Weighted cluster bounds for the extended Hubbard model on the square lattice at n = 1

Spin-½ electrons move on an infinite two-dimensional lattice. The bond vectors, in the lattice basis, are (1,0), (0,1). Each site has four bonds.

  H = Σ_bonds [−t T_ij + V q_i q_j] + Σ_sites (U/2) q_i²,

with T_ij = Σ_σ (c†_iσ c_jσ + h.c.) and q_i = n_i − 1. Here t = 1, V = 1 and U = 8. There is n = 1 electron per site, and e is the ground-state energy per site. How well do clusters of 2 to 8 sites bound e from below?

Bounds are rounded outwards (lower ones down, upper ones up), and levels are rounded down unless marked “about”. Unless stated otherwise, gaps and percentages come from the printed numbers.

Single bonds. Sharing each site's terms equally among its bonds writes H as a sum of two-site operators h.
  2 per cell: h = −T_12 + q_1 q_2 + (q_1² + q_2²). Its covalent and even ionic singlets form [[0, −2], [−2, 1]]. With N = 0 to 4 electrons the lowest levels are 3, 0, 0.5 − 0.5√17 ≥ −1.5616, 0 and 3.
The minima add, so e ≥ 2 × (−1.5616) = −3.1232.

Upper bounds come from trial states. Uncorrelated sites, filled at random so as to minimize just the on-site terms, have energy 0. A Hartree–Fock state in a doubled cell (local spins up to 0.44, hardly any net spin) gives e ≤ −0.5174. Separate strips holding 7/8 of the bonds, in matrix-product states of bond dimension 120, give e ≤ −0.5127. A gap is the distance from a lower bound to −0.5174, relative to the energy 0.5174 gained over the uncorrelated sites.

Anderson's clusters. Averaging a ground state over the lattice's symmetries keeps its energy and gives equivalent terms equal means. So if a cluster operator h has the same total coefficient, for each type of term, as one cell of H, then e = ⟨h⟩, which is at least the lowest level λ of h over all sectors of particle number and Sᶻ. Particle–hole symmetry makes a chemical potential unnecessary. A cluster's means refer to the lowest state of h, or to a mixture if there are several. The table gives the lower bound on e when each total is shared equally, and when the shares are optimized. Sites are named by position, so 10 is the site at (1,0).
row | sites | shape | bonds | largest sector | equal weights | optimized | gap | seconds
(a) | 00 01 10 | path | 2 | 9 | −1.9107 | −1.6943 | 227% | <0.1
(b) | 00 01 10 11 | 4-ring | 4 | 36 | −1.1976 | −1.1976 | 131% | <0.1
(c) | 00 01 02 11 | star | 3 | 36 | −1.5167 | −1.1771 | 128% | <0.1
(d) | 00 01 02 10 11 | 4-ring, one dangling site | 5 | 100 | −1.2168 | −1.0230 | 98% | 0.2
(e) | 01 10 11 12 21 | star | 4 | 100 | −1.3153 | −0.9050 | 75% | <0.1
(f) | 00 01 02 10 11 12 | two 4-rings | 7 | 400 | −1.0714 | −0.9596 | 85% | 0.2
(g) | 01 02 10 11 12 21 | 4-ring, two dangling sites | 6 | 400 | −1.1626 | −0.8718 | 68% | 0.3
(h) | 00 01 02 10 11 12 21 | two 4-rings, one dangling site | 8 | 1225 | −1.0693 | −0.8406 | 62% | 1
(i) | 00 01 02 10 11 12 20 21 | three 4-rings | 10 | 4900 | −0.9813 | −0.7983 | 54% | 10
(j) | 01 02 10 11 12 13 21 22 | two 4-rings, two dangling sites | 9 | 4900 | −1.1093 | −0.7946 | 54% | 5
With equal weights (d), (e) and (j) each lose to some smaller cluster. Optimized, (e) with 5 sites beats every equal-weight row. At equal size, optimized (c) beats (b), (e) beats (d), (g) beats (f) and (j) beats (i) despite having fewer bonds.

Number the sites as listed, from 1. Row (a) has bonds 12 13. Its optimized weights round to
  h = −2(T_12 + T_13)/2 + 3.69 q_1² + 0.31(q_2² + q_3²)/2 + 2(q_1 q_2 + q_1 q_3)/2.
With 0, 1, 2, … electrons the lowest levels are about 6.00, −0.09, −1.664, −1.694, −1.664, −0.09, 6.00. The proved minimum gives e ≥ −1.6943.

Row (e) has bonds 13 23 34 35. Its optimized weights round to
  h = −2(T_13 + T_23 + T_34 + T_35)/4 + 0.19(q_1² + q_2² + q_4² + q_5²)/4 + 3.81 q_3² + 2(q_1 q_3 + q_2 q_3 + q_3 q_4 + q_3 q_5)/4.
The levels are about 6.00, 0.01, −0.893, −0.874, −0.880, −0.905, −0.880, −0.874, −0.893, 0.01, 6.00. The proved minimum gives e ≥ −0.9050.

Row (g) has bonds 12 14 25 34 45 46. Its optimized weights round to
  h = −0.38(T_12 + T_25)/2 − 1.02(T_14 + T_45)/2 − 0.6(T_34 + T_46)/2 + 0.56(q_1² + q_5²)/2 + 0.24 q_2² + 0.16(q_3² + q_6²)/2 + 3.04 q_4² − 0.67(q_1 q_2 + q_2 q_5)/2 + 0.81(q_1 q_4 + q_4 q_5)/2 + 1.86(q_3 q_4 + q_4 q_6)/2.
The levels are about 6.00, 0.16, −0.878, −0.81, −0.81, −0.871, −0.872, −0.871, −0.81, −0.81, −0.878, 0.16, 6.00. The proved minimum gives e ≥ −0.8779. A separate certificate, not shown, has less rounded coefficients, and its own minimum over all particle numbers gives −0.8718.

Row (j) has bonds 12 14 25 34 45 47 56 58 78. In its certificate, h is the sum over rows of the coefficient times the average of the operators.
operators | equal share | mean at equal shares (uncertified) | optimized coefficient, rounded
T_ij, total −2:
  T_12, T_78 | 2/9 | 1.27 | −0.17
  T_14, T_25, T_47, T_58 | 4/9 | 0.63 | −0.98
  T_34, T_56 | 2/9 | 1.27 | −0.29
  T_45 | 1/9 | 0.39 | −0.56
q_i², total 4:
  q_1², q_2², q_7², q_8² | 1/2 | 0.21 | 0.74
  q_3², q_6² | 1/4 | 0.16 | 0.03
  q_4², q_5² | 1/4 | 0.27 | 3.23
q_i q_j, total 2:
  q_1 q_2, q_7 q_8 | 2/9 | −0.13 | −0.03
  q_1 q_4, q_2 q_5, q_4 q_7, q_5 q_8 | 4/9 | −0.06 | 1.08
  q_3 q_4, q_5 q_6 | 2/9 | −0.13 | 0.84
  q_4 q_5 | 1/9 | −0.03 | 0.11
The levels are about 6.00, 2.70, 0.25, −0.14, −0.44, −0.63, −0.763, −0.779, −0.795, −0.779, −0.763, −0.63, −0.44, −0.14, 0.25, 2.70, 6.00. The proved minimum gives e ≥ −0.7947. A separate certificate with less rounded coefficients gives −0.7946. Equal weights let ⟨T_34⟩ exceed ⟨T_45⟩ by 0.88, and the optimum brings both to about 0.74.

Reweighting (j) gains 0.3147, or 53% of its gap at equal weights. By the unrounded bounds of separate runs, reweighting only T_ij gives 26% of that gain, only q_i² gives 17% and only q_i q_j gives 14%. Reweighting all but T_ij gives 68%, all but q_i² gives 28% and all but q_i q_j gives 99%.

The gap 0.2772 of (j) splits among the terms of H by the difference of their uncertified means:
term | coefficient per site | mean in the bound | in the best trial state | part of the gap
T_ij | −2 | 0.73793 | 0.47317 | 0.5295
q_i² | 4 | 0.19620 | 0.12122 | −0.2999
q_i q_j | 2 | −0.05174 | −0.02799 | 0.0475
These approximate parts add up to 0.2771.

Result: −0.7946 ≤ e ≤ −0.5174, a gap of 54%. The lower bound comes from the separate certificate for row (j).